Ground-state bootstrap of coupled anharmonic modes

On the whole of ℝ², with ħ = 1, H = ½(p_x² + p_y²) + V and
  V = 0.5x² + x⁴ + 0.1y⁴ − 0.1xy − 0.5xy².
Bound the ground energy E₀ on both sides.

Bounds, including derived ones, are rounded outwards (lower ones down, upper ones up). Widths, growth factors and percentages come from the printed numbers, and keep two significant digits.

The partial derivatives of V are
  V_x = 4x³ − 0.5y² + x − 0.1y
  V_y = 0.4y³ − xy − 0.1x
Stationarity, ⟨[H, O]⟩ = 0, gives
  O = xp_x: ⟨p_x²⟩ = 4⟨x⁴⟩ − 0.5⟨xy²⟩ + ⟨x²⟩ − 0.1⟨xy⟩
  O = yp_y: ⟨p_y²⟩ = 0.4⟨y⁴⟩ − ⟨xy²⟩ − 0.1⟨xy⟩
  O = p_x: 4⟨x³⟩ − 0.5⟨y²⟩ + ⟨x⟩ − 0.1⟨y⟩ = 0
  O = p_y: 0.4⟨y³⟩ − ⟨xy⟩ − 0.1⟨x⟩ = 0
So E₀ = ⟨ε⟩, with ε = 3x⁴ + 0.3y⁴ − 1.25xy² + x² − 0.2xy.

Every state has ⟨O†O⟩ ≥ 0, and the ground state also has ⟨O†[H, O]⟩ ≥ 0, as O cannot lower its energy. For O = ∂_x + W, with a polynomial W, these are ⟨P⟩ ≥ 0 and ⟨N⟩ ≥ 0, where
  P = xV_x + W² − W_x, N = ½V_xx − 2WV_x + 0.5|∇W|², and likewise in the other variables.

From below:
  O = ∂_x + 0.1 + 1.5x + 0.3x² − 0.3y²: P₁ = 4.09x⁴ − 0.18x²y² + 0.09y⁴ + 0.9x³ − 1.4xy² + 3.31x² − 0.1xy − 0.06y² − 0.3x − 1.49
  O = ∂_y − 0.1x + 0.5y: P₂ = 0.4y⁴ − xy² + 0.01x² − 0.2xy + 0.25y² − 0.5
  ε − 0.5P₁ − 0.5P₂ = 0.955x⁴ + 0.09x²y² + 0.055y⁴ − 0.45x³ − 0.05xy² − 0.66x² − 0.05xy − 0.095y² + 0.15x + 0.995
This equals 0.78 + vᵀGv, where the positive pivots of G's Gaussian elimination show that it is a sum of squares:
  v = (y², xy, x², x, 1), G = [0.055, 0, 0.027, −0.025, −0.0475; 0, 0.036, 0, 0, −0.025; 0.027, 0, 0.955, −0.225, −0.38; −0.025, 0, −0.225, 0.1, 0.075; −0.0475, −0.025, −0.38, 0.075, 0.215], pivots ≈ 0.055, 0.036, 0.94, 0.041, 0.0033
Hence E₀ ≥ 0.78.

From above:
  O = ∂_x + 2.9x: N₃ = −23.2x⁴ + 2.9xy² + 0.2x² + 0.58xy + 4.705
  O = ∂_y + 1.5y: N₄ = −1.2y⁴ + 3xy² + 0.3xy + 0.6y² − 0.5x + 1.125
  −ε − 0.17N₃ − 0.3N₄ + 0.02V_x − 0.01V_y = 0.944x⁴ + 0.06y⁴ + 0.08x³ − 0.143xy² − 0.004y³ − 1.034x² + 0.0214xy − 0.19y² + 0.171x − 0.002y − 1.13735
This equals −1.66 + vᵀGv:
  v = (y², x², y, x, 1), G = [0.06, 0, −0.002, −0.0715, −0.098; 0, 0.944, 0, 0.04, −0.57; −0.002, 0, 0.006, 0.0107, −0.001; −0.0715, 0.04, 0.0107, 0.106, 0.0855; −0.098, −0.57, −0.001, 0.0855, 0.52265], pivots ≈ 0.060, 0.94, 0.0059, 0.0074, 0.015
Hence E₀ ≤ 1.66.

Give weight 1 to x and y and weight 2 to each momentum. Both conditions, for all O up to a total weight, and stationarity, for products of two such O, form a semidefinite program in the moments. Its least and greatest ⟨H⟩ bound E₀, and its duals are checked exactly. The width between the bounds is relative to the zero-point energy, E₀ − min V ≈ 1.12.

constraints | free moments | lower | upper | width | seconds
⟨V⟩ with position moments only | 14 | −0.0354 | none | — | 0.01
weight 2, without ⟨O†[H, O]⟩ ≥ 0 | 11 | 0.849 | none | — | 0.02
weight 2 (8 operators) | 17 | 0.849 | 1.567 | 0.64 | 0.02
weight 3 (16 operators) | 35 | 1.0834 | 1.122 | 0.034 | 0.07
weight 4 (30 operators) | 52 | 1.086884 | 1.08749 | 5.4×10⁻⁴ | 0.3
weight 5 (50 operators) | 85 | 1.08691283 | 1.0869142 | 1.2×10⁻⁶ | 2
weight 6 (80 operators) | 115 | 1.08691287 | 1.08691289 | 1.8×10⁻⁸ | 10

Trial states give E₀ ≤ 1.101 (Hartree product) and E₀ ≤ 1.08691288 (44 oscillator states a variable). The bootstrap's upper bound passes the first at weight 4.

With constraints left out at weight 4, each bound's distance from the opposite end of the best interval, [1.08691287, 1.08691288], grows by the factor in brackets:

restriction | lower | upper
momenta appear in no product | 1.0773 (×330) | 1.492 (×700)
no O above weight 2 mixes variables | 1.08655 (×13) | 1.0947 (×13)
⟨O†[H, O]⟩ ≥ 0 only to weight 3, stationarity kept | 1.0836 (×110) | 1.121 (×59)
⟨O†O⟩ only to weight 3 | 1.0852 (×59) | 1.100 (×23)
no O of weight 4 acts on x | 1.0853 (×56) | 1.105 (×31)

The same constraints bound other means. The further columns are uncertified.

mean of | certified at weight 4 | a loose optimum at weight 2, without ⟨O†[H, O]⟩ ≥ 0 | Hartree product state
x | [0.08975, 0.09040] | 0.098 | 0.086
y | [0.0344, 0.0364] | 0.052 | 0.015
x² | [0.26753, 0.26809] | 0.33 | 0.26
y² | [0.6825, 0.6861] | 0.95 | 0.65
xy | [0.01975, 0.02042] | 0.050 | 0.0013
x⁴ | [0.19631, 0.19662] | 0.12 | 0.19
p_x² | [0.99325, 0.99378] | 0.78 | 0.99

The covariance of x and y is in [0.01645, 0.01734], so they are correlated. The variance of y is at least 0.681, so the dipole sum rule makes its polarizability at least 4 × 0.681² ≥ 1.855. A Gaussian with variances 0.25 and 0.61, centred at (0.08, 0.01), gives E₀ ≤ 1.1175, above the best upper bound by 2.7% of the zero-point energy.